A particle in a wavy disc with the harmonics 1 and 4

A hard wall follows (1.5ρ cos t, ρ sin t), with ρ = 1 + 0.3 cos t + 0.05 cos 4t. Bound the lowest eigenvalue λ of the continuum −∇² inside.

Bounds, including those on the sums u and v, are rounded outwards (lower ones down, upper ones up). Percentages come from the printed bounds.

The area is 1.569375π, so Faber–Krahn gives λ ≥ 3.685. In polar coordinates, these two sums solve −∇²ψ = k²ψ exactly, for k = 1.95 and 2.02:

u = J₀(1.95r) + 0.61 J₁(1.95r) cos θ + 0.59 J₂(1.95r) cos 2θ + 0.21 J₃(1.95r) cos 3θ + 0.73 J₄(1.95r) cos 4θ
v = J₀(2.02r) + 0.75 J₁(2.02r) cos θ + 0.48 J₂(2.02r) cos 2θ + 0.37 J₃(2.02r) cos 3θ + 0.45 J₄(2.02r) cos 4θ

Along the part of the wall that symmetry doesn't repeat, with each term rounded to four decimals and left out if that gives zero:

t | r, θ | u on the wall | v on the wall
0° | 2.025, 0.0° | −0.4000 − 0.0283 + 0.2222 + 0.0898 + 0.1996 = 0.0833 | −0.3896 − 0.0749 + 0.1636 + 0.1602 + 0.1325 = −0.0082
15° | 1.935, 10.1° | −0.4021 + 0.0142 + 0.2295 + 0.0753 + 0.1369 = 0.0538 | −0.4016 − 0.0227 + 0.1737 + 0.1358 + 0.0915 = −0.0233
30° | 1.719, 21.1° | −0.3551 + 0.1135 + 0.2075 + 0.0348 + 0.0134 = 0.0141 | −0.3761 + 0.1044 + 0.1645 + 0.0640 + 0.0091 = −0.0341
45° | 1.481, 33.7° | −0.2201 + 0.1926 + 0.1095 − 0.0117 − 0.0605 = 0.0098 | −0.2575 + 0.2133 + 0.0897 − 0.0219 − 0.0415 = −0.0179
60° | 1.289, 49.1° | −0.0550 + 0.1972 − 0.0378 − 0.0387 − 0.0526 = 0.0131 | −0.0984 + 0.2307 − 0.0315 − 0.0735 − 0.0364 = −0.0091
75° | 1.148, 68.1° | 0.0891 + 0.1252 − 0.1714 − 0.0323 + 0.0016 = 0.0122 | 0.0455 + 0.1500 − 0.1446 − 0.0618 + 0.0011 = −0.0098
90° | 1.050, 90.0° | 0.1966 − 0.2144 + 0.0270 = 0.0092 | 0.1547 − 0.1819 + 0.0189 = −0.0083
105° | 0.986, 111.9° | 0.2684 − 0.1321 − 0.1428 + 0.0224 + 0.0009 = 0.0168 | 0.2284 − 0.1614 − 0.1216 + 0.0431 + 0.0006 = −0.0109
120° | 0.945, 130.9° | 0.3149 − 0.2324 − 0.0267 + 0.0186 − 0.0177 = 0.0567 | 0.2765 − 0.2852 − 0.0228 + 0.0358 − 0.0124 = −0.0081
135° | 0.941, 146.3° | 0.3201 − 0.2953 + 0.0713 + 0.0042 − 0.0128 = 0.0875 | 0.2818 − 0.3627 + 0.0609 + 0.0081 − 0.0090 = −0.0209
150° | 0.996, 158.9° | 0.2579 − 0.3301 + 0.1486 − 0.0114 + 0.0023 = 0.0673 | 0.2176 − 0.4032 + 0.1265 − 0.0218 + 0.0016 = −0.0793
165° | 1.082, 169.9° | 0.1609 − 0.3406 + 0.2085 − 0.0266 + 0.0228 = 0.0250 | 0.1182 − 0.4119 + 0.1766 − 0.0510 + 0.0159 = −0.1522
180° | 1.125, 180.0° | 0.1138 − 0.3397 + 0.2324 − 0.0339 + 0.0344 = 0.0070 | 0.0705 − 0.4085 + 0.1963 − 0.0648 + 0.0240 = −0.1825

A fine grid with a bound on the second derivative proves u ≥ 0.0070 and v ≤ −0.0079 on the whole wall. As v(0) = 1, a nodal domain of v lies inside, so λ ≤ 2.02² = 4.0804. If u were negative somewhere inside, that nodal domain would have the level 1.95², and so by Faber–Krahn an area of at least 1.520π. For r ≤ 0.25, |Jₘ(x)| ≤ (x/2)ᵐ/m! gives u ≥ J₀(0.4875) − 0.167 > 0. The remaining area 1.506875π is too small. So u is positive, and by Barta λ ≥ 1.95² = 3.8025. Linear programs for the coefficients, which must leave a margin for the gaps in the grid, give:

highest order | lower | upper | gap/upper | time
0 | 1.41 | none found | – | 0.2 s
1 | 2.16 | 5.25 | 59% | 0.4 s
2 | 3.29 | 4.43 | 26% | 0.5 s
4 | 3.84 | 4.04 | 5.0% | 0.7 s
7 | 3.928 | 3.975 | 1.2% | 0.8 s
11 | 3.941 | 3.962 | 0.53% | 1.1 s
17 | 3.943 | 3.961 | 0.45% | 1.6 s

The best lower bound, 3.943, beats Faber–Krahn by 7.0%.